Raising a lower bound a few operators at a time: one N–O σ bond and two unpaired electrons of the triplet [CH2]N[O] with its N–O bond stretched to 1.75 Å

The triplet CH₃NO (SMILES [CH2]N[O]), with its N–O bond stretched from 1.29 to 1.75 Å. We keep 4 electrons in 4 localized ROHF/cc-pVDZ orbitals of the triplet, and freeze the other 20. Filled in the mean field: 1 = σ(N–O). Half filled: 2 = p(C), 3 = p(O). Empty: 4 = σ*(N–O).

Let a_p and b_p remove an up and a down electron from orbital p, and E_pq = a_p†a_q + b_p†b_q. Then H = Σ h_pq E_pq + ½ Σ (pq|rs) (E_pq E_rs − δ_qr E_ps) is defined by these rounded integrals, with h_pq = h_qp and (pq|rs) = (qp|rs) = (rs|pq). Any others are set to zero. That can drop small repulsion integrals, apart from their mean field, which we add to h. With that and the rounding, this H is only a model of the active space. Energies are in millihartree.
h11 = −2011, h22 = −1204, h33 = −1890, h44 = −1459, h12 = −131, h13 = −3, h14 = 118, h23 = −3, h24 = 231, h34 = −2
(11|11) = 586, (11|22) = 305, (11|33) = 525, (11|44) = 559, (22|22) = 493, (22|33) = 253, (22|44) = 334, (33|33) = 802, (33|44) = 484, (44|44) = 588
(12|12) = 49, (13|13) = 23, (14|14) = 179, (23|23) = 5, (24|24) = 66, (34|34) = 20
(11|12) = 64, (11|24) = −89, (22|12) = −50, (22|14) = 9, (22|24) = 72, (33|12) = 117, (33|13) = 2, (33|14) = −162, (33|24) = −124, (33|34) = 7, (44|12) = 37, (44|13) = −2, (44|14) = 47, (44|24) = −71
(12|14) = −62, (12|24) = −49, (12|34) = 2, (13|14) = −2, (13|23) = 10, (13|34) = −20, (14|24) = 34, (14|34) = −4, (23|34) = −10, (24|34) = −2

E₀ is the lowest energy of this finite-basis H for N↑ = 3 up and N↓ = 1 down electrons. Write u_p = a_p†a_p and d_p = b_p†b_p for the occupations. ⟨H⟩ is linear in the moments, the expectation values of normal-ordered products, which make up the reduced density matrices (RDMs). As H is real, we can take the state to be real, so that a product and its adjoint have the same moment. Minimizing ⟨H⟩ over all values of the moments that meet a chosen set of necessary conditions is a semidefinite program, and gives a lower bound (the variational 2-RDM method, or bootstrap).

The N-representability conditions that we impose are:
- Sum rules: ⟨(N↑ − 3)X⟩ = ⟨(N↓ − 1)X⟩ = 0, where X is 1, a_p†a_q or b_p†b_q.
- Box bounds: a product of occupations has a moment between 0 and 1, and any other moment is within ±0.5.
- ⟨A†A⟩ ≥ 0 for each single operator A that is a product of one or two creators or annihilators.
- The square O†O has ⟨O†O⟩ ≥ 0 for every real combination O of the operators in a chosen basis, so that their moment matrix ⟨A†B⟩ is positive semidefinite. It has a block for each way of changing N↑ and N↓: a†a (with b†b and 1), a†b, b†a, aa, ba, bb, a†a†, a†b†, b†b†, a, b, a† and b†. Complete blocks give the P (pair), Q (hole pair) and G (particle–hole) conditions.

This H is small enough to diagonalize, so we do that first. To make a trial state, we take the main kets of the exact lowest state, and optimize and round their amplitudes. This trial state, which we don't normalize, gives an upper bound. In its kets, pq creates the singlet pair a_p†b_q† + a_q†b_p†, pp creates a_p†b_p†, and a lone p creates a_p†.
ψ = 100|11 2 3⟩ − 18|44 2 3⟩ − 12|24 1 3⟩ + 7|22 3 4⟩ + 6|13 2 4⟩ + 6|22 1 3⟩ + 3|44 1 3⟩ − 2|14 2 3⟩
Its energy is U ≈ −4744.459, and its correlation energy, counted from its first ket, is 50. The orbitals hold 1.89, 1.01, 1.00 and 0.10 electrons. By the gap we mean U minus the lower bound, and by a gain or loss a rise or fall of the lower bound. We also solve with complete blocks beforehand, and use that bound and E₀ to judge our progress and decide when to stop.

We start with the operators that come nearest to annihilating ψ, those whose ⟨A†A⟩ in ψ is under 0.1 times its average over all states with this number and spin:
Block a†a: a2†a1, a2†a3, a2†a4, a3†a1, a3†a2, a3†a4, u4, b1†b2, b1†b3, d2, b2†b3, b3†b2, d3, b4†b2, b4†b3
Block a†b: all but a1†b4, a2†b2, a4†b1 and a4†b4
Block b†a: b1†a1, b1†a2, b1†a4, b2†a4, b3†a4, b4†a4
Block aa: a4a1, a4a2
Block ba: all but b1a1, b1a2, b4a2, b1a3, b2a3, b4a3 and b4a4
Block a†b†: all but a1†b1†, a1†b2†, a1†b3†, a4†b2†, a4†b3† and a4†b4†
Block b†b†: b1†b2†, b1†b4†
Block a: a4
Block b: b2, b3
Block a†: a2†, a3†
Block b†: b1†
The bound is then −5854.

At each step we look for single operators or small groups that would rule out the current minimizer, and shortlist them, mainly by cheap estimates that use ψ. We try each candidate by solving again, and keep the one that raises the bound most per operator. Those that we show or work through are picked afterwards: the winner, and a sample that favours large gains and violations. Choices are made before rounding, and ties or very near ties are broken arbitrarily. Gains, losses and computed bounds follow from the rounded gaps, so a very small gain or loss shows as zero. Moments, matrix entries, weights and other diagnostics are each rounded from unrounded values, so they can disagree in the last digits, or show as zero when small. Numbers are computed in floating point unless they are called proved. Proved bounds are rounded outwards, and the windows between them come from the printed numbers, as do percentages. By the minimizer we mean the optimal moments, taken near their analytic centre if they aren't unique.

The dual solution is a certificate: it writes ⟨H⟩ as the bound plus nonnegative terms, such as weighted squares. A term's slack is its value in ψ, so the slacks add up to the gap and show where the bound, or ψ, falls short. In a tight certificate, an operator's square can therefore have a large weight only if the operator nearly annihilates ψ. A certificate's split into squares isn't unique, so squares that we quote in different places can come from different splits. In tables, O combines the new operators, and perhaps some already in the basis, so that its square has a negative average at the minimizer.

Step 1. The gap is 1110. We try 52 candidates, and show 7.
Terms with most slack, taking at most one from each block: the square of a4†b1 with weight 248 has 230; 358(0.5 + ⟨a1†b1†b4a4⟩) has 119.
The off-diagonal moments that lower the minimizer's energy most, relative to ψ, are ⟨b2†b4⟩ = −0.28 (−0.02 in ψ; coefficient 462 in ⟨H⟩, counting every term with this moment), ⟨a1†b1†b4a4⟩ = −0.5 (−0.17 in ψ; coefficient 358 in ⟨H⟩) and ⟨u3a1†a4⟩ = 0.30 (−0.09 in ψ; coefficient −284 in ⟨H⟩).
add | O | ⟨O†O⟩ | in ψ | gain
a1†b4 | a1†b4 + 0.7 a1†b1 − 0.7 a2†b3 | −1.4 | 0.05 | 190
a2†b2 | a1†b1 − 0.7 a2†b2 | −0.52 | 0.025 | 86
a4†b1 | a4†b1 + 0.7 a1†b3 + 0.7 a3†b4 | −1.4 | 0.93 | 160
a4†b4 | a2†b3 + a4†b4 | −1.0 | 0.01 | 70
a2a1 | a2a1 − 0.9 a4a2 + 0.6 a4a1 | −0.68 | 0.82 | 17
b4a2 | b4a2 + 0.8 b2a2 + 0.6 b2a4 | −1.4 | 0.03 | 229
a1†a3†, a2†a3† | a1†a3† + a2†a3† | −0.80 | 0 | 112
We keep b4a2, which takes a pair from p(C) and σ*(N–O). The operator b4a2 + 1.6 b2a2 takes an electron from the combination of orbitals φ4 + 1.6φ2 (where φ_p is orbital p), which holds only 0.008 down electrons. So its square averages to only 0.0043 in ψ, against 0.039 for b4a2 alone. The new certificate has b4a2 in the square of b4a2 + 0.41 b4a1 + 0.34 b2a2 + 0.2 b2a4 + …, with weight 322, and its cross terms with b4a2 supply all of the coefficient 132 of ⟨a2†b4†b2a4⟩ in ⟨H⟩.

Step 2. The gap is 881. We try 52 candidates, and show 9.
(a) The minimizer has ⟨a1†b1†b4a2⟩ = 0.5 (0.00 in ψ; coefficient −124 in ⟨H⟩), ⟨u1u4⟩ = 0.88 (0.02 in ψ), ⟨u1a2†a4⟩ = −0.5 (−0.01 in ψ; coefficient −54 in ⟨H⟩), ⟨u1⟩ = 0.97, ⟨d4⟩ = 0.02, ⟨u1u2⟩ = 0.48, ⟨d1d4⟩ = 0 and ⟨a1†b1†b4a4⟩ = −0.5. For O = b1†b4 + 0.9 a4†a1 − 0.7 a2†a1,
⟨O†O⟩ = [⟨d4⟩ − ⟨d1d4⟩] + 0.81[⟨u1⟩ − ⟨u1u4⟩] + 0.49[⟨u1⟩ − ⟨u1u2⟩] + 1.8⟨a1†b1†b4a4⟩ − 1.4⟨a1†b1†b4a2⟩ + 1.26⟨u1a2†a4⟩ = 0.02 + 0.07 + 0.24 − 0.90 − 0.70 − 0.63 = −1.90, against 0.50 in ψ.
Adding a4†a1 and b1†b4 would constrain ⟨a1†b1†b4a4⟩, ⟨a1†b1†b4a2⟩, ⟨a1†b1†b2a4⟩, ⟨u4b1†b4⟩ and 3 more, whose box-bound terms have slack 119 + 62 + 54 + 12 + 5 = 252. They gain 435, and separately they gain 93 and 181.
(b) The minimizer has ⟨u4⟩ = 0.91 (0.06 in ψ), ⟨u2a1†a4⟩ = −0.5 (−0.09 in ψ; coefficient 116 in ⟨H⟩), ⟨u2⟩ = 0.51, ⟨u2u4⟩ = 0.42 and ⟨a1†a4⟩ = −0.13. For O = a1†a2† − a2†a4†,
⟨O†O⟩ = [1 − ⟨u1⟩ − ⟨u2⟩ + ⟨u1u2⟩] + [1 − ⟨u2⟩ − ⟨u4⟩ + ⟨u2u4⟩] − 2[⟨a1†a4⟩ − ⟨u2a1†a4⟩] = 0.00 + 0.00 − 0.74 = −0.74, against 0 in ψ.
Adding a1†a2† and a2†a4† would constrain ⟨u2a1†a4⟩, whose box-bound term has slack 28. They gain 128.
Gains from other candidates: b2†b1 → 107; a1†b4 → 141; a2†b2 → 67; a4†b1 → 155; b2†a2 → 9; a1†b2† → 63; a4†b2† → 58.
We keep a4†a1 and b1†b4.

Step 3. The gap is 446. We try 51 candidates, and show 8.
Slack in each block or other part of the certificate, leaving out any that rounds to zero: box bounds 357, single operators 22, a†a 60, a†b 2, ba 2, a†b† 3.
(a) The minimizer has ⟨u3a2†a4⟩ = 0.5 (−0.01 in ψ; coefficient −228 in ⟨H⟩), ⟨a1†a4†a3a2⟩ = −0.5 (0.00 in ψ; coefficient 4 in ⟨H⟩), ⟨u2a1†a3⟩ = 0.44 (0.00 in ψ; coefficient 0 in ⟨H⟩), ⟨u1⟩ = 0.96, ⟨u3⟩ = 0.78, ⟨u1u2⟩ = 0.70, ⟨u2u3⟩ = 0.52, ⟨u3u4⟩ = 0.30 and ⟨a1†a3⟩ = 0.23. For O = a2†a1 + a2†a3 + a4†a3,
⟨O†O⟩ = [⟨u1⟩ − ⟨u1u2⟩] + [⟨u3⟩ − ⟨u2u3⟩] + [⟨u3⟩ − ⟨u3u4⟩] + 2[⟨a1†a3⟩ − ⟨u2a1†a3⟩] + 2⟨a1†a4†a3a2⟩ − 2⟨u3a2†a4⟩ = 0.26 + 0.26 + 0.48 − 0.42 − 1.00 − 1.00 = −1.42, against 1.0 in ψ.
Adding a4†a3 would constrain ⟨u3a2†a4⟩, ⟨a3†b4†b3a4⟩, ⟨a3†b1†b3a4⟩, ⟨a3†b1†b4a4⟩ and 3 more, whose box-bound terms have slack 55 + 20 + 18 + 4 + 6 = 103. It gains 58.
(b) The minimizer has ⟨a1†b2†b1a2⟩ = −0.5 (0.01 in ψ; coefficient 98 in ⟨H⟩) and ⟨a1†b2†b4a4⟩ = −0.5 (0.01 in ψ; coefficient 68 in ⟨H⟩). For A = a1†b2†, B = a2†b1†, C = a4†b4† and D = a4†b2†,
⟨A†A⟩ = 1 − ⟨u1⟩ − ⟨d2⟩ + ⟨u1d2⟩ = 0.04
⟨A†B⟩ = ⟨a1†b2†b1a2⟩ = −0.5, ⟨B†B⟩ = 1 − ⟨u2⟩ − ⟨d1⟩ + ⟨u2d1⟩ = 0.21
⟨A†C⟩ = ⟨a1†b2†b4a4⟩ = −0.5, ⟨B†C⟩ = ⟨a2†b1†b4a4⟩ = −0.5, ⟨C†C⟩ = 1 − ⟨u4⟩ − ⟨d4⟩ + ⟨u4d4⟩ = 0.35
⟨A†D⟩ = −⟨a1†a4⟩ + ⟨d2a1†a4⟩ = 0.00, ⟨B†D⟩ = ⟨a2†b1†b2a4⟩ = 0.5, ⟨C†D⟩ = −⟨b2†b4⟩ + ⟨u4b2†b4⟩ = 0.11, ⟨D†D⟩ = 1 − ⟨u4⟩ − ⟨d2⟩ + ⟨u4d2⟩ = 0.36
So O = A + B + 0.8C − 0.5D has ⟨O†O⟩ = −2.6, against 0.66 in ψ.
Adding a1†b2†, a4†b2† and a4†b4† would constrain ⟨a1†b2†b1a2⟩, ⟨d4a1†a4⟩, ⟨a2†b1†b2a4⟩, ⟨a1†b2†b4a4⟩ and 4 more, whose box-bound terms have slack 50 + 45 + 38 + 35 + 40 = 208. They gain 272, and separately they gain 65, 88 and 64.
Gains from other candidates: u1 → 21; b2†b4 → 52; b4†b1 → 41; a2†b2 → 61; b1a2 → 120; a1†b2† → 65.
We keep b1a2, which takes a pair from σ(N–O) and p(C). The new certificate has b1a2 in the square of b1a2 − 0.88 b1a4 + 0.66 b2a1 − 0.66 b2a4 + …, with weight 74, and its cross terms with b1a2 supply all of the coefficient 98 of ⟨a1†b2†b1a2⟩ in ⟨H⟩.

Step 4. The gap is 326. We try 50 candidates.
Off the diagonal, the energy is lowered most by ⟨u3a2†a4⟩ = 0.5 (−0.01 in ψ; coefficient −228 in ⟨H⟩), ⟨u3a1†a4⟩ = 0.27 (−0.09 in ψ; coefficient −284 in ⟨H⟩) and ⟨u3a1†a2⟩ = −0.35 (−0.01 in ψ; coefficient 214 in ⟨H⟩).
As a check, we then solve for each operator not yet in block a†a, with these gains: the constant → 33; u1 → 7; a1†a2 → 28; a1†a3 → 52; a1†a4 → 64; u2 → 15; u3 → 59; a4†a2 → 54; a4†a3 → 47; d1 → 38; b2†b1 → 23; b2†b4 → 43; b3†b1 → 18; b3†b4 → 40; b4†b1 → 43; d4 → 63.
And for each not yet in block a†b: a1†b4 → 69; a2†b2 → 25; a4†b1 → 84; a4†b4 → 50.
And for each not yet in block b†a: b1†a3 → 0; b2†a1 → 0; b2†a2 → 2; b2†a3 → 3; b3†a1 → 0; b3†a2 → 0; b3†a3 → 17; b4†a1 → 7; b4†a2 → 20; b4†a3 → 4.
And for each not yet in block aa: a2a1 → 0; a3a1 → 0; a3a2 → 1; a4a3 → 0.
And for each not yet in block ba: b1a1 → 29; b1a3 → 16; b2a3 → 0; b4a3 → 38; b4a4 → 119.
And for each not yet in block a†b†: a1†b1† → 46; a1†b2† → 13; a1†b3† → 21; a4†b2† → 42; a4†b3† → 29; a4†b4† → 38.
The best of these is also the best of our candidates. We keep b4a4, which takes a pair from σ*(N–O).

Step 5. The gap is 207.1. We try 45 candidates, and show 12.
Terms with most slack: the square of b1†b4 − 0.8 d3 + 0.67 a4†a1 − 0.38 a2†a1 + … with weight 265 has 55; the square of b1a2 − 0.95 b1a4 + 0.79 b2a1 − 0.77 b2a4 + … with weight 61 has 40.
(a) The minimizer has ⟨a3†b4†b3a4⟩ = −0.5 (0.01 in ψ; coefficient 40 in ⟨H⟩), ⟨a3†b1†b3a4⟩ = 0.5 (0.06 in ψ; coefficient −40 in ⟨H⟩), ⟨u3⟩ = 0.74, ⟨d3⟩ = 0.03, ⟨u3u4⟩ = 0.30, ⟨d1d3⟩ = 0, ⟨d3d4⟩ = 0 and ⟨d3b1†b4⟩ = 0.01. For O = a4†a3 − 0.9 b1†b3 + 0.9 b4†b3,
⟨O†O⟩ = [⟨u3⟩ − ⟨u3u4⟩] + 0.81[⟨d3⟩ − ⟨d1d3⟩] + 0.81[⟨d3⟩ − ⟨d3d4⟩] − 1.8⟨a3†b1†b3a4⟩ + 1.8⟨a3†b4†b3a4⟩ + 1.62⟨d3b1†b4⟩ = 0.44 + 0.02 + 0.02 − 0.90 − 0.90 + 0.02 = −1.30, against 0.86 in ψ.
Adding a4†a3 gains 50.7.
(b) The minimizer has ⟨b1†b4†b3b2⟩ = −0.5 (0.00 in ψ; coefficient 4 in ⟨H⟩), ⟨u4⟩ = 0.56, ⟨d2⟩ = 0.23, ⟨d4⟩ = 0.12, ⟨d1d2⟩ = 0 and ⟨a3†b2†b1a4⟩ = 0.00. For O = b3†b4 + 0.7 b1†b2 + 0.6 a3†a4,
⟨O†O⟩ = [⟨d4⟩ − ⟨d3d4⟩] + 0.49[⟨d2⟩ − ⟨d1d2⟩] + 0.36[⟨u4⟩ − ⟨u3u4⟩] + 1.4⟨b1†b4†b3b2⟩ + 1.2⟨a3†b4†b3a4⟩ + 0.84⟨a3†b2†b1a4⟩ = 0.12 + 0.11 + 0.09 − 0.70 − 0.60 + 0.00 = −0.98, against 0.06 in ψ.
Adding b3†b4 gains 39.6.
Gains from other candidates: u1 → 5.0; a1†a3 → 46.5; b2†b1 → 10.3; a1†b4 → 34.0; a2†b2 → 10.8; b2†a3 → 2.1; b4a3 → 42.1; a1†a3† and a3†a4† → 40.8; a1†b1† → 6.1; a4†b3† → 34.0.
We keep a4†a3, which moves an electron from p(O) to σ*(N–O).

If a square averages to −v at the minimizer, forcing it up to zero should raise the bound by about kv²/2, where k is its stiffness. A new operator often gains more than that, since it allows other squares too. One extra solve gives the stiffness of every square: 1/k = gᵀ(∇²Φ)⁻¹g, where g is the gradient of that average with respect to the independent moments, and Φ = −μ Σ log det is the interior-point solver's barrier, summed over the blocks and scalar inequalities, at the central path's point with μ = gap/200. These estimates can be a poor guide, so we leave them out at steps where box bounds account for much of the gap.

Step 6. The gap is 156.4. We try 37 candidates, and show 12.
(a) The minimizer has ⟨a1†b3†b4a3⟩ = 0.5 (0.01 in ψ; coefficient −40 in ⟨H⟩), ⟨d3⟩ = 0.07, ⟨d4⟩ = 0.15, ⟨u1d4⟩ = 0.15 and ⟨u3d3⟩ = 0.02. For O = a1†b4 + a3†b3,
⟨O†O⟩ = [⟨d4⟩ − ⟨u1d4⟩] + [⟨d3⟩ − ⟨u3d3⟩] − 2⟨a1†b3†b4a3⟩ = 0.00 + 0.05 − 1.00 = −0.95, against 0.01 in ψ.
Adding a1†b4 would give the enlarged matrix the lowest eigenvalue −0.50, whose eigenvector's square has stiffness 1600, which suggests a gain of 200, except that a gain can't exceed the gap. It gains 31.2.
(b) The minimizer has ⟨u3⟩ = 0.82, ⟨u1u3⟩ = 0.79 and ⟨d3d4⟩ = 0. For O = a1†a3 − b4†b3,
⟨O†O⟩ = [⟨u3⟩ − ⟨u1u3⟩] + [⟨d3⟩ − ⟨d3d4⟩] − 2⟨a1†b3†b4a3⟩ = 0.03 + 0.07 − 1.00 = −0.90, against 0.024 in ψ.
Adding a1†a3 would give eigenvalue −0.51 and stiffness 1300, so we expect 169, except that a gain can't exceed the gap. It gains 36.1.
(c) The minimizer has ⟨u2a1†a4⟩ = −0.23 (−0.09 in ψ; coefficient 116 in ⟨H⟩) and ⟨u2u4⟩ = 0.21 (0.04 in ψ). For A = a2†a1, B = a2†a4, C = u4 and D = d1,
⟨A†A⟩ = ⟨u1⟩ − ⟨u1u2⟩ = 0.2091
⟨A†B⟩ = ⟨a1†a4⟩ − ⟨u2a1†a4⟩ = 0.1813, ⟨B†B⟩ = ⟨u4⟩ − ⟨u2u4⟩ = 0.2091
⟨A†C⟩ = ⟨u4a1†a2⟩ = 0.084, ⟨B†C⟩ = 0, ⟨C†C⟩ = ⟨u4⟩ = 0.42
⟨A†D⟩ = ⟨d1a1†a2⟩ = −0.028, ⟨B†D⟩ = ⟨d1a2†a4⟩ = 0.112, ⟨C†D⟩ = ⟨u4d1⟩ = 0.134, ⟨D†D⟩ = ⟨d1⟩ = 0.58
So O = A − B − 0.3C + 0.3D has ⟨O†O⟩ = −0.013, against 0.12 in ψ.
Adding d1 would give eigenvalue −0.054 and stiffness 3100, so we expect 4.5. It gains 8.5.
Gains from other candidates: u2 → 5.3; u3 → 26.6; a4†a2 → 5.6; b3†b4 → 20.5; b1a1 → 19.2; b4a3 → 19.5; b4b1 and b3b2 → 2.0; a1†b3† → 20.9; a4†b2† → 11.2.
We keep a1†a3, which moves an electron from p(O) to σ(N–O).

Step 7. The gap is 120.3. We try 35 candidates, and show 10.
(a) The minimizer has ⟨a1†b1†b2a4⟩ = 0.28 (0.07 in ψ; coefficient −124 in ⟨H⟩) and ⟨d1⟩ = 0.60 (0.94 in ψ). For A = a1†b2, B = a1†b4, C = a4†b1 and D = a2†b2,
⟨A†A⟩ = ⟨d2⟩ − ⟨u1d2⟩ = 0.00
⟨A†B⟩ = ⟨b2†b4⟩ − ⟨u1b2†b4⟩ = 0.01, ⟨B†B⟩ = ⟨d4⟩ − ⟨u1d4⟩ = 0
⟨A†C⟩ = −⟨a1†b1†b2a4⟩ = −0.28, ⟨B†C⟩ = −⟨a1†b1†b4a4⟩ = 0.27, ⟨C†C⟩ = ⟨d1⟩ − ⟨u4d1⟩ = 0.46
⟨A†D⟩ = −⟨d2a1†a2⟩ = −0.06, ⟨B†D⟩ = −⟨a1†b2†b4a2⟩ = 0.08, ⟨C†D⟩ = −⟨a2†b1†b2a4⟩ = −0.13, ⟨D†D⟩ = ⟨d2⟩ − ⟨u2d2⟩ = 0.13
So O = A − B + 0.8C + 0.6D has ⟨O†O⟩ = −0.85, against 0.21 in ψ.
Adding a1†b4, a2†b2 and a4†b1 would give eigenvalue −0.34 and stiffness 530, so we expect 31. They gain 77.8, and separately they gain 2.5, 14.1 and 14.0.
(b) The minimizer has ⟨u1u4⟩ = 0.31 (0.02 in ψ), ⟨u4a1†a2⟩ = 0.132 (−0.01 in ψ; coefficient 6 in ⟨H⟩), ⟨u1⟩ = 0.96, ⟨u4⟩ = 0.352, ⟨u1u2⟩ = 0.78, ⟨u2u4⟩ = 0.18, ⟨a1†a4⟩ = −0.01 and ⟨u2a1†a4⟩ = −0.14. For O = a1†a4 + 0.8 a2†a4 − 0.5 a2†a1,
⟨O†O⟩ = [⟨u4⟩ − ⟨u1u4⟩] + 0.64[⟨u4⟩ − ⟨u2u4⟩] + 0.25[⟨u1⟩ − ⟨u1u2⟩] − 1.6⟨u4a1†a2⟩ − 0.8[⟨a1†a4⟩ − ⟨u2a1†a4⟩] = 0.042 + 0.110 + 0.045 − 0.211 − 0.104 = −0.118, against 0.074 in ψ.
Adding a1†a4 would give eigenvalue −0.10 and stiffness 1900, so we expect 10. It gains 23.5.
Gains from other candidates: u3 → 15.6; b2†b4 → 3.8; b3†b4 → 6.3; b1a1 → 25.0; b1a3 → 0.5; a1†a3†, a2†a3† and a3†a4† → 23.1; a1†a3† and a3†a4† → 21.3; a1†b3† → 0.3.
We keep a1†b4, a2†b2 and a4†b1. To see why a1†b4 and a4†b1 go together, note that a1†b4|44 2 3⟩ = −a4†b1|11 2 3⟩. These kets have amplitudes −18 and 100 in ψ, so they cancel in a1†b4 − 0.18 a4†b1. Its square averages to 0 in ψ, against 0.030 for a1†b4 alone. The new certificate has a4†b1 in the square of a1†b4 − 0.44 a2†b1 − 0.37 a4†b1 − 0.32 a1†b2 + …, with weight 268, and its cross terms with a4†b1 supply 200 of the coefficient 358 of ⟨a1†b1†b4a4⟩ in ⟨H⟩.

Step 8. The gap is 42.5. We try 31 candidates, and show 8.
Slack by part: box bounds 2.0, a†a 30.7, a†b 4.6, ba 4.6, a†b† 0.6.
add | lowest eigenvector of the enlarged matrix | eigenvalue −v | eigenvector's square in ψ | k | kv²/2 | gain
1 | 0.8 b1†b4 − 0.3 d3 + 0.2 d2 − 0.2 + … | −0.016 | 0.012 | 7600 | 1.0 | 2.4
a1†a2 | 0.5 a1†a2 + 0.5 d3 − 0.4 u4 + 0.3 a2†a1 + … | −0.010 | 0.024 | 3700 | 0.2 | 0.7
b2†b4 | 0.7 b2†b4 − 0.7 b1†b3 + 0.2 b1†b4 + 0.1 b2†b3 + … | −0.44 | 0.021 | 94 | 9.1 | 16.5
b3†b4 | 0.7 b3†b4 + 0.6 b1†b2 + 0.3 a3†a4 + 0.1 d3 + … | −0.49 | 0.030 | 110 | 13 | 11.4
b4a3 | 0.8 b4a3 + 0.6 b3a4 − 0.08 b3a1 − 0.06 b3a2 + … | −0.20 | 0.028 | 940 | 19 | 8.2
a1†a2†, a2†a4† | 0.7 a1†a2† − 0.7 a2†a4† | −0.14 | 0 | 2900 | 28 | 27.4
a1†a3†, a2†a3†, a3†a4† | 0.6 a3†a4† + 0.6 a1†a3† + 0.5 a2†a3† | −0.20 | 0 | 1000 | 20 | 31.7
a1†a3†, a3†a4† | 0.7 a1†a3† + 0.7 a3†a4† | −0.14 | 0 | 2900 | 28 | 27.4
We keep b2†b4, which moves an electron from σ*(N–O) to p(C).

Step 9. The gap is 26.02. We try 30 candidates, and show 9.
Terms with most slack: the square of b1†b4 − 0.71 a2†a1 − 0.7 d3 − 0.48 b4†b3 + … with weight 82 has 8; the square of b4a2 + 0.54 b2a2 − 0.31 b1a4 − 0.27 b2a1 + … with weight 160 has 5; the square of a1†b4 + 0.56 a2†b4 − 0.53 a2†b1 − 0.39 a2†b2 + … with weight 232 has 2.4.
(a) The minimizer has ⟨a3†b4†b3a4⟩ = −0.27 (0.01 in ψ; coefficient 40 in ⟨H⟩), ⟨d3⟩ = 0.12, ⟨d4⟩ = 0.06, ⟨u3d3⟩ = 0.00 and ⟨u4d4⟩ = 0.03. For O = a4†b4 − 0.9 a3†b3,
⟨O†O⟩ = [⟨d4⟩ − ⟨u4d4⟩] + 0.81[⟨d3⟩ − ⟨u3d3⟩] + 1.8⟨a3†b4†b3a4⟩ = 0.03 + 0.10 − 0.49 = −0.36, against 0.022 in ψ.
Adding a4†b4 would give eigenvalue −0.27 and stiffness 2000, so we expect 73, except that a gain can't exceed the gap. It gains 11.99.
(b) The minimizer has ⟨u4⟩ = 0.28, ⟨u3u4⟩ = 0.16 and ⟨d3d4⟩ = 0. For O = b3†b4 + 0.9 a3†a4,
⟨O†O⟩ = [⟨d4⟩ − ⟨d3d4⟩] + 0.81[⟨u4⟩ − ⟨u3u4⟩] + 1.8⟨a3†b4†b3a4⟩ = 0.06 + 0.10 − 0.49 = −0.33, against 0.053 in ψ.
Adding b3†b4 would give eigenvalue −0.20 and stiffness 1300, so we expect 26. It gains 6.73.
(c) The minimizer has ⟨u2a1†a4⟩ = −0.16 (−0.09 in ψ; coefficient 116 in ⟨H⟩) and ⟨u2u4⟩ = 0.15 (0.04 in ψ). For A = b2†b4, B = a2†a4, C = a2†a1 and D = b2†b1,
⟨A†A⟩ = ⟨d4⟩ − ⟨d2d4⟩ = 0.061
⟨A†B⟩ = ⟨a2†b4†b2a4⟩ = 0.026, ⟨B†B⟩ = ⟨u4⟩ − ⟨u2u4⟩ = 0.129
⟨A†C⟩ = ⟨a1†b2†b4a2⟩ = 0.035, ⟨B†C⟩ = ⟨a1†a4⟩ − ⟨u2a1†a4⟩ = 0.113, ⟨C†C⟩ = ⟨u1⟩ − ⟨u1u2⟩ = 0.129
⟨A†D⟩ = ⟨b1†b4⟩ − ⟨d2b1†b4⟩ = 0.195, ⟨B†D⟩ = ⟨a2†b1†b2a4⟩ = 0.165, ⟨C†D⟩ = ⟨a1†b2†b1a2⟩ = 0.012, ⟨D†D⟩ = ⟨d1⟩ − ⟨d1d2⟩ = 0.72
So O = A + 0.9B − 0.8C − 0.4D has ⟨O†O⟩ = −0.076, against 0.039 in ψ.
Adding b2†b1 would give eigenvalue −0.035 and stiffness 2700, so we expect 1.7. It gains 3.20.
Gains from other candidates: the constant → 5.67; u3 → 11.09; b4a3 → 6.19; a1†a2† and a2†a4† → 18.21; a1†a3† and a3†a4† → 18.21; a4†b3† → 1.65.
We keep a4†b4, which flips the spin in σ*(N–O). Note that a4†b4|24 1 3⟩ = −a4†b1|11 2 3⟩ and a4†b4|14 2 3⟩ = a4†b1|11 2 3⟩. In ψ, |24 1 3⟩, |14 2 3⟩ and |11 2 3⟩ have amplitudes −12, −2 and 100, so they cancel in a4†b4 − 0.1 a4†b1. Its square averages to 0 in ψ, against 0.0093 for a4†b4 alone. The new certificate has a4†b4 in the square of a4†b4 − 0.61 a1†b1 + 0.28 a4†b2 − 0.12 a4†b1 + …, with weight 295.

Step 10. The gap is 14.03. We try 22 candidates, and show 11.
(a) The minimizer has ⟨u4⟩ = 0.16 (0.06 in ψ), ⟨u3a1†a4⟩ = −0.044 (−0.09 in ψ; coefficient −284 in ⟨H⟩), ⟨u1u3⟩ = 0.91 (0.96 in ψ), ⟨u1⟩ = 0.96, ⟨u3⟩ = 0.943, ⟨u3u4⟩ = 0.11 and ⟨a1†a4⟩ = −0.099. For O = a1†a3† + a3†a4†,
⟨O†O⟩ = [1 − ⟨u1⟩ − ⟨u3⟩ + ⟨u1u3⟩] + [1 − ⟨u3⟩ − ⟨u4⟩ + ⟨u3u4⟩] + 2[⟨a1†a4⟩ − ⟨u3a1†a4⟩] = 0.007 + 0.007 − 0.110 = −0.096, against 0 in ψ.
Adding a1†a3† and a3†a4† would give eigenvalue −0.055 and stiffness 1700, so we expect 2.6. They gain 10.75.
(b) The minimizer has ⟨d2b1†b4⟩ = −0.022 (0.000 in ψ; coefficient 116 in ⟨H⟩) and ⟨u3b1†b4⟩ = 0.16 (0.11 in ψ; coefficient −324 in ⟨H⟩). For A = b1†b4, B = d2, C = u3 and D = a4†a1,
⟨A†A⟩ = ⟨d4⟩ − ⟨d1d4⟩ = 0.0591
⟨A†B⟩ = ⟨d2b1†b4⟩ = −0.0217, ⟨B†B⟩ = ⟨d2⟩ = 0.075
⟨A†C⟩ = ⟨u3b1†b4⟩ = 0.160, ⟨B†C⟩ = ⟨u3d2⟩ = 0.075, ⟨C†C⟩ = ⟨u3⟩ = 0.94
⟨A†D⟩ = ⟨a1†b1†b4a4⟩ = −0.140, ⟨B†D⟩ = ⟨d2a1†a4⟩ = −0.003, ⟨C†D⟩ = ⟨u3a1†a4⟩ = −0.044, ⟨D†D⟩ = ⟨u1⟩ − ⟨u1u4⟩ = 0.84
So O = A + 0.5B − 0.2C + 0.16D has ⟨O†O⟩ = −0.0062, against 0.015 in ψ.
Adding u3 would give eigenvalue −0.026 and stiffness 8000, so we expect 2.7. It gains 7.20.
Gains from other candidates: the constant → 4.47; u1 → 3.08; a1†a2 → 0.41; u2 → 2.56; u2 and u3 → 11.30; b2b1 and b4b2 → 3.07; b3b1, b3b2 and b4b3 → 4.69; b3b1 and b4b3 → 3.07; a1†a2† and a2†a4† → 10.75.
We keep u3, which counts the up electrons in p(O).

Step 11. The gap is 6.83. We try 22 candidates, and show 10.
Slack by part: a†a 5.0, a†b 1.8.
Terms with most slack: the square of b1†b4 − 0.69 a2†a1 − 0.59 d3 + 0.38 b2†b4 + … with weight 303 has 3.2; the square of a2†b2 − 0.6 a2†b4 + 0.52 a1†b4 − 0.49 a4†b4 + … with weight 104 has 1.8.
(a) The minimizer has ⟨d3⟩ = 0.0350 (0.003 in ψ), ⟨a2†a4⟩ = −0.0481 (−0.01 in ψ; coefficient 462 in ⟨H⟩), ⟨u3⟩ = 0.9650, ⟨u4⟩ = 0.120, ⟨u2u4⟩ = 0.068, ⟨u3d3⟩ = 0.0000, ⟨u3a2†a4⟩ = −0.0305 and ⟨d3a2†a4⟩ = 0. For O = u3 + d3 − 0.3 a2†a4 − 1,
⟨O†O⟩ = ⟨u3⟩ + ⟨d3⟩ + 0.09[⟨u4⟩ − ⟨u2u4⟩] + 1 + 2⟨u3d3⟩ − 0.6⟨u3a2†a4⟩ − 2⟨u3⟩ − 0.6⟨d3a2†a4⟩ − 2⟨d3⟩ + 0.6⟨a2†a4⟩ = 2.0047 (diagonal) − 2.0106 (cross terms) = −0.0059, against 0.0013 in ψ.
Adding the constant would give eigenvalue −0.015 and stiffness 17000, so we expect 1.9. It gains 4.24.
(b) The minimizer has ⟨u3a1†a4⟩ = −0.035 (−0.09 in ψ; coefficient −284 in ⟨H⟩), ⟨u1⟩ = 0.967, ⟨u1u3⟩ = 0.932, ⟨u3u4⟩ = 0.085 and ⟨a1†a4⟩ = −0.068. For O = a1†a3† + a3†a4†,
⟨O†O⟩ = [1 − ⟨u1⟩ − ⟨u3⟩ + ⟨u1u3⟩] + [1 − ⟨u3⟩ − ⟨u4⟩ + ⟨u3u4⟩] + 2[⟨a1†a4⟩ − ⟨u3a1†a4⟩] = 0.000 + 0.000 − 0.066 = −0.066, against 0 in ψ.
Adding a1†a3† and a3†a4† would give eigenvalue −0.033 and stiffness 4000, so we expect 2.2. They gain 5.92.
Gains from other candidates: u1 → 3.31; u2 → 4.10; b3†b4 → 0.50; a1†a2†, a1†a4† and a2†a4† → 6.50; a1†a2† and a2†a4† → 5.92; a1†a3† and a2†a3† → 1.74; a1†a3†, a2†a3† and a3†a4† → 6.50; a1†a4† and a2†a4† → 1.74.
We keep the constant.

Step 12. The gap is 2.588. We try 22 candidates, and show 7.
Slack by part: a†a 1.85, a†b 0.74.
Terms with most slack: the square of u3 − b1†b4 + 0.94 a2†a1 − 0.89 + … with weight 160 has 1.2; the square of a2†b2 − 0.98 a4†b4 − 0.76 a4†b2 + 0.57 a1†b4 + … with weight 93 has 0.7.
add | eigenvector | −v | in ψ | k | kv²/2 | gain
u1 | 0.4 b1†b4 − 0.3 a3†a1 − 0.3 u1 + 0.5 + … | −0.00090 | 0.0015 | 23000 | 0.009 | 0.239
b2†b1 | 0.7 a2†a4 − 0.6 a2†a1 + 0.4 b2†b4 − 0.1 b2†b1 + … | −0.012 | 0.0014 | 26000 | 1.9 | 1.956
b3†b4 | 0.6 a3†a1 + 0.6 a3†a4 − 0.5 b3†b4 − 0.1 b3†b2 + … | −0.0087 | 0.0012 | 28000 | 1.1 | 1.244
d4 | 0.5 a2†a1 − 0.5 b1†b4 − 0.3 d2 − 0.2 d4 + … | −0.00067 | 0.0026 | 150000 | 0.034 | 0.235
b4b1, b4b2 | 0.7 b4b1 − 0.7 b4b2 | −0.0019 | 0 | 24000 | 0.043 | 0.074
b3b2, b4b3 | 0.7 b3b2 + 0.7 b4b3 | −0.0026 | 0 | 37000 | 0.13 | 0.215
a1†a3†, a3†a4† | 0.7 a1†a3† + 0.7 a3†a4† | −0.017 | 0 | 10000 | 1.4 | 2.206
We keep b2†b1, which moves an electron from σ(N–O) to p(C). Note that b2†b4|24 1 3⟩ = −b2†b1|11 2 3⟩ and b2†b4|14 2 3⟩ = b2†b1|11 2 3⟩. In ψ, |24 1 3⟩, |14 2 3⟩ and |11 2 3⟩ have amplitudes −12, −2 and 100, so they cancel in b2†b4 − 0.1 b2†b1. Its square averages to 0.028 in ψ, against 0.040 for b2†b4 alone. The new certificate has b2†b1 in the square of a2†a1 − 0.79 b2†b4 − 0.73 a2†a4 + 0.15 b2†b1 + …, with weight 144, and its cross terms with b2†b1 supply −32 of the coefficient −98 of ⟨a2†b1†b2a4⟩ in ⟨H⟩.

Step 13. The gap is 0.632. We try 22 candidates, and show 8.
add | eigenvector | −v | in ψ | k | kv²/2 | gain
d1 | 0.6 a2†a4 − 0.4 a2†a1 − 0.3 a3†a1 − 0.2 d1 + … | −0.00038 | 0.00054 | 270000 | 0.019 | 0.076
b3†b1 | 0.8 a3†a4 + 0.5 a3†a1 − 0.2 a3†a2 − 0.07 b3†b1 + … | −0.0026 | 0.0010 | 78000 | 0.26 | 0.311
b3†b4 | 0.7 a3†a1 + 0.6 a3†a4 − 0.3 b3†b4 − 0.1 a3†a2 + … | −0.0033 | 0.00026 | 68000 | 0.37 | 0.430
b4†b1 | 0.6 a2†a4 − 0.5 a2†a1 + 0.4 b2†b4 + 0.03 b4†b1 + … | −0.00049 | 0.00021 | 1400000 | 0.17 | 0.146
d4 | 0.5 a2†a4 − 0.4 a2†a1 − 0.3 a3†a1 + 0.2 d4 + … | −0.00034 | 0.00054 | 330000 | 0.019 | 0.076
b3b1, b3b2 | 0.7 b3b1 + 0.7 b3b2 | −0.0010 | 0 | 76000 | 0.038 | 0.062
b4b1, b4b2 | 0.7 b4b1 − 0.7 b4b2 | −0.0010 | 0 | 76000 | 0.038 | 0.062
a1†a3†, a3†a4† | 0.7 a1†a3† + 0.7 a3†a4† | −0.0048 | 0 | 23000 | 0.26 | 0.469
We keep b3†b4, which moves an electron from σ*(N–O) to p(O). The new certificate has b3†b4 in the square of a3†a1 + 0.65 a3†a4 − 0.35 b3†b4 + 0.19 a3†a2 + …, with weight 187.

With 16 operators added, the bound is −4744.661 and the gap is 0.202. We stop here, because little is left to gain in this way.

To judge what completing one block would gain, we can add up kv²/2 over the negative eigenvectors that it would have at the last minimizer:
block | lowest eigenvalue | Σ kv²/2 | gain
a†a | −0.0012 | 0.021 | 0.048
b†a | 0.0021 | 0 | 0.000
aa | 0.012 | 0 | 0.000
ba | 0 | 0 | 0.000
bb | −0.00055 | 0.006 | 0.028
a†a† | −0.0016 | 0.008 | 0.048
a†b† | 0 | 0 | 0.000
b†b† | 0.012 | 0 | 0.000
Completing every block, which gives all of P, Q and G, would leave a gap of 0.154. Adding the T1 and T2 conditions as well, ⟨O†O + OO†⟩ ≥ 0 for every cubic O, would leave 0.154.

The sum-of-squares certificate for the conditions that we chose, rounded to rational numbers and verified in exact arithmetic, proves E₀ ≥ −4744.661. These are some of its main squares:
weight | operator | slack
1033 | a1†b2 − 0.07 a2†b1 + 0.06 a4†b1 + 0.06 a2†b4 + … | 0.001
846 | a1†b4 − 0.19 a4†b1 − 0.12 a2†b2 − 0.1 a2†b1 + … | 0.012
540 | a1†b1 − 0.32 a4†b4 + 0.12 a2†b4 + 0.11 a4†b2 + … | 0.002
461 | a4†b2 − 0.26 a2†b2 − 0.16 a2†b4 + 0.12 a2†b1 + … | 0.006
193 | a2†a1 − 0.78 b2†b4 + 0.78 u3 − 0.78 b1†b4 + … | 0.102
187 | a3†a1 + 0.65 a3†a4 − 0.35 b3†b4 + 0.19 a3†a2 + … | 0.012
Note that a1†b2|22 3 4⟩ = −a4†b1|11 2 3⟩. These kets have amplitudes 7 and 100 in ψ, so they cancel in a1†b2 + 0.07 a4†b1. Its square averages to 0 in ψ, against 0.0046 for a1†b2 alone.

With the trial state, we have proved −4744.661 ≤ E₀ ≤ −4744.458, a window of 0.203, or 0.41% of ψ's correlation energy. Our earlier diagonalization gave E₀ ≈ −4744.613, so the lower bound is off by 0.048 and the upper by 0.155.